Glauber dynamics of the three-state Potts model on the ruby lattice 3.4.6.4

Every site of the ruby lattice 3.4.6.4 (each site has 2 hexagon bonds and 2 triangle bonds) has a colour a, b or c. A configuration's weight has a factor 1/4 per hexagon bond with equal colours, 5/4 per triangle bond with equal colours and 2 per a. At rate 1 each site is redrawn given the rest. Bound the generator's least nonzero decay rate Δ, for all large periodic systems whose sides are multiples of 6 cells.

All bounds and ranges are rounded outwards (lower limits down, upper ones up).

Dobrushin's bound. A one-site difference between two coupled copies heals at rate 1. It spreads to a neighbour no faster than its influence, the total variation by which it changes that neighbour's law. So Δ ≥ 1 − Σ influence. Throughout, outside neighbours are treated as independent, even if shared or adjacent, which only adds cases. A site's law, as one neighbour (the partner) changes, with one row for each value of its odds, up to symmetry:
other neighbours | odds a:b:c without the partner | odds if the partner is a, b, c | influence (decimals rounded up)
hexagon bond (largest only):
hexagon a, triangle bc | 2:5:5 | 1:10:10, 8:5:20, 8:20:5 | 5/11
hexagon a, triangle bb | 8:25:16 | 2:25:16, 32:25:64, 8:25:4 | 2100/4477
hexagon b, triangle aa | 25:2:8 | 25:8:32, 50:1:16, 25:2:2 | 180/377
hexagon b, triangle ac | 10:1:5 | 5:2:10, 40:1:20, 40:4:5 | 435/833
hexagon b, triangle ab | 40:5:16 | 10:5:16, 160:5:64, 40:5:4 | 750/1519
hexagon b, triangle cc | 32:4:25 | 8:4:25, 32:1:25, 128:16:25 | 3384/6253
hexagon b, triangle bc | 32:5:20 | 8:5:20, 128:5:80, 32:5:5 | 40/77
hexagon b, triangle bb | 128:25:64 | 32:25:64, 512:25:256, 128:25:16 | 0.4930
triangle bond (largest only):
hexagon aa, triangle a | 5:32:32 | 25:128:128, 5:40:32, 5:32:40 | 8/77
hexagon aa, triangle b | 1:10:8 | 5:40:32, 2:25:16, 1:10:10 | 95/903
hexagon ab, triangle a | 5:2:8 | 25:8:32, 10:5:16, 5:2:10 | 106/1105
hexagon ab, triangle c | 2:1:5 | 5:2:10, 8:5:20, 8:4:25 | 55/629
hexagon ab, triangle b | 8:5:16 | 10:5:16, 32:25:64, 8:5:20 | 92/1023
hexagon bb, triangle a | 40:1:16 | 50:1:16, 160:5:64, 40:1:20 | 370/4087
hexagon bb, triangle c | 32:1:20 | 40:1:20, 128:5:80, 32:1:25 | 184/1769
hexagon bb, triangle b | 128:5:64 | 160:5:64, 512:25:256, 128:5:80 | 0.0978
With the largest influences rounded up, 1 − (2·0.5412 + 2·95/903) is about −0.29, so it fails.

Pairs. Minus the generator is a sum H of projectors hₓ = 1 − (conditional average over site x), which commute unless adjacent, so H² ≥ H + Σ{h,h′} over bonds. Also {h,h′} ≥ −c(h + h′), with c the two sites' maximal correlation given the rest. The largest distinct values:
bond | their odds without each other | joint weights | c²
hexagon | 10:1:5, 10:1:5 | [[100,40,200], [40,1,20], [200,20,25]] | 0.2593
hexagon | 10:1:5, 32:4:25 | [[320,160,1000], [128,4,100], [640,80,125]] | 0.2715
hexagon | 32:5:20, 32:4:25 | [[256,128,800], [160,5,125], [640,80,125]] | 0.2706
hexagon | 32:4:25, 32:4:25 | [[1024,512,3200], [512,16,400], [3200,400,625]] | 0.2864
triangle | 5:32:32, 5:32:32 | [[125,640,640], [640,5120,4096], [640,4096,5120]] | 64/5929
triangle | 5:32:32, 1:10:8 | [[25,200,160], [128,1600,1024], [128,1280,1280]] | 0.01087
triangle | 1:10:8, 1:10:8 | [[5,40,32], [40,500,320], [32,320,320]] | 0.01095
triangle | 1:10:8, 1:8:10 | [[5,32,40], [40,400,400], [32,256,400]] | 0.01095
So c ≤ 0.5352 on hexagon bonds and 0.1047 on triangle bonds. Then 1 − (2·0.5352 + 2·0.1047) is about −0.28, so it fails.

Clusters. A semidefinite program shares the products in H² among the connected sets of k sites, so that each set's Σb{h,h′} + Σah is ≥ 0 for every boundary. Then Δ ≥ 1 − Σa, summed over the sets that contain a site.
k | shapes | boundary cases | Δ ≥ (each a constant) | Δ ≥ (each a depends on the neighbours) | unknowns in the latter | seconds
2 | 2 | 342 | fails (≈ −0.28) | fails (≈ −0.085) | 108 | 0.5

Upper bound. Δ ≤ ⟨H²⟩/⟨H⟩ for any test function. Take Σεₓuₓ, with u = 1, 0, 0 on a, b, c and ε changing sign across hexagon bonds only. With dₓ = hₓuₓ, the ratio is 1 + 2Σ_bonds Re(ε*ε′)⟨dd′⟩/Σ_sites |ε|²⟨d²⟩. Each average lies between its extremes over all boundary conditions of a surrounding patch:
patch | ⟨d²⟩ | ⟨dd′⟩ hexagon | ⟨dd′⟩ triangle | Δ ≤
8 sites (0.06 s) | 0.117 to 0.197 | 0.0419 to 0.0739 | −0.013 to −0.005 | 0.524
10 sites (0.1 s) | 0.125 to 0.192 | 0.043 to 0.073 | −0.0125 to −0.0054 | 0.496
12 sites (0.4 s) | 0.13 to 0.189 | 0.0435 to 0.0728 | −0.0124 to −0.0055 | 0.482
Per cell, the last is 1 + (−12·0.0435 − 12·0.0055)/(6·0.189). So Δ ≤ 0.482, and none of these lower bounds is positive.